Closed-walk bounds for the Γ-matrix Kitaev model on the line graph of the PtS net, K = (3, 1, 1, 2, 2)

Eight-level systems, each with seven anticommuting Hermitian matrices Γ that square to 1, sit on the infinite line graph of the PtS net (a site on each of its bonds, with two sites joined if those bonds meet). Its 3D cell has eight sites (A1 to A8), and A4(0,1,0) is A4 shifted by (0,1,0) cells. Each cell's 24 bonds form five symmetry classes:
class 1, K₁ = 3: A1–A2, A3–A4, A5–A8, A6–A7 (making dimers)
class 2, K₂ = 1: A1–A4(0,1,0), A2–A3(0,1,0), A5–A6, A7–A8 (making dimers)
class 3, K₃ = 1: A1–A3(0,1,0), A2–A4(0,1,0), A5–A7, A6–A8 (making dimers)
class 4, K₄ = 2: A1–A6(1,0,1), A1–A8(0,0,1), A2–A5, A2–A7(1,0,0), A3–A6(1,0,1), A3–A8(0,0,1), A4–A5, A4–A7(1,0,0) (making squares)
class 5, K₅ = 2: A1–A3, A2–A4, A5–A7(1,0,0), A6–A8(−1,0,0) (making dimers)
A site uses a different Γ for each of its bonds in H = Σ K ΓᵢΓⱼ. Bound the ground-state energy per site, e, without assuming a flux sector.

Bounds are rounded outwards (lower ones down, upper ones up), and any percentage after “over” down. Gaps come from the printed bounds.

Kitaev's mapping turns H into free Majorana fermions with conserved bond signs uᵢⱼ = −uⱼᵢ = ±1. For the best signs, e = −⟨|ε|⟩/2, averaged over the eigenvalues ε of Mᵢⱼ = iKuᵢⱼ. Row sums show |ε| ≤ 11. The moments μₙ = ⟨εⁿ⟩ count closed walks, and odd loops cancel against their reverses. Let w₁, w₂, w₃, w₄, w₅, w₆ be the mean product of iu around these loops, from −1 (π flux) to 1:
w₁: A1–A2–A4–A3, two squares a cell
w₂: A2–A4–A7(1,0,0)–A5, four squares a cell
w₃: A2–A5–A4–A7(1,0,0), two squares a cell
w₄: A5–A7–A6–A8, two squares a cell
w₅: A5–A6–A7–A8, two squares a cell
w₆: A5–A6–A8–A7, two squares a cell
With ΣK² = 23 at A1,
  μ₂ = 23
  μ₄ = 927 + 72w₁ + 64w₂ + 32w₃ + 18w₄ + 18w₅ + 2w₆
  μ₆ = 44165 + 7128w₁ + 6528w₂ + 3264w₃ + 1890w₄ + 1890w₅ + 210w₆ + 5088v
where −1 ≤ v ≤ 1 averages the 64 further loops a cell that 6 steps can trace.

Cauchy–Schwarz gives e ≥ −√μ₂/2 ≥ −2.3980. An even polynomial that touches t = |ε| from above at 4 and 7 uses more:
  116816 + 13605t² − 158t⁴ + t⁶ − 74536t = (t − 4)²(t − 7)²(149 + 22t + t²) ≥ 0.
Averaging gives 74536⟨|ε|⟩ ≤ 327430 − 4248w₁ − 3584w₂ − 1792w₃ − 954w₄ − 954w₅ − 106w₆ + 5088v, which is at most 344156, at w₁ = −1, w₂ = −1, w₃ = −1, w₄ = −1, w₅ = −1, w₆ = −1 and v = 1. So e ≥ −86039/37268 > −2.3087.

For a trial sector, take u = 1 along each bond as listed, but −1 on A1–A2, A2–A3(0,1,0), A6–A8, A1–A6(1,0,1), A4–A5 and A5–A7(1,0,0), repeated in every cell. Then w₁ = −1, w₂ = −1, w₃ = −1, w₄ = −1, w₅ = −1 and w₆ = −1, and this sector has μ₄ = 721 and μ₆ = 25415. Hölder's inequality gives e ≤ −√(μ₂³/μ₄)/2 ≤ −2.0539, and polynomials under |ε| of degree 8 and 32 give −2.2064 and −2.2571. An uncertified band sum is −2.2577.

Any even polynomial above |ε| on [0, 11] bounds e from below once every loop is given its worst flux. A linear program picks one of each degree, and Sturm's theorem checks it. The last two columns describe the uncertified optimum, and like the gap they use the loop relations.
degree | loop types | e ≥ | with loop relations | relative gap to −2.2571 | touches at t | w₁, w₂, w₃, w₄
2 | 0 | −2.3980 | −2.3980 | 6.2% | 4.8 | –
4 | 6 | −2.3564 | −2.3564 | 4.4% | 4.6, 11.0 | −1, −1, −1, −1
6 | 15 | −2.3083 | −2.2738 | 0.74% | 3.0, 6.1 | −1, −1, −1, −1
8 | 56 | −2.3083 | −2.2712 | 0.62% | 3.0, 6.0, 11.0 | −1, −1, −1, −1
10 | 367 | −2.3083 | −2.2631 | 0.27% | 2.6, 5.3, 6.5 | −0.99, −0.99, −0.99, −0.99
The 4420 loop relations at degree 10 are among the linear inequalities that follow when two loops' signs fix that of a third.

The best lower bound is the table's entry for degree 10 with loop relations, from a separate polynomial that isn't printed. So −2.2631 ≤ e ≤ −2.2571. At degree 10 with the loop relations, w₁ ≥ −0.85 would force e ≥ −2.2566, so over 92% of those squares have π flux; and w₂ ≥ −0.84 would force e ≥ −2.2570, so over 92% of those squares have π flux; and w₃ ≥ −0.69 would force e ≥ −2.2569, so over 84% of those squares have π flux. Only w₁, w₂ and w₃ were tested in this way.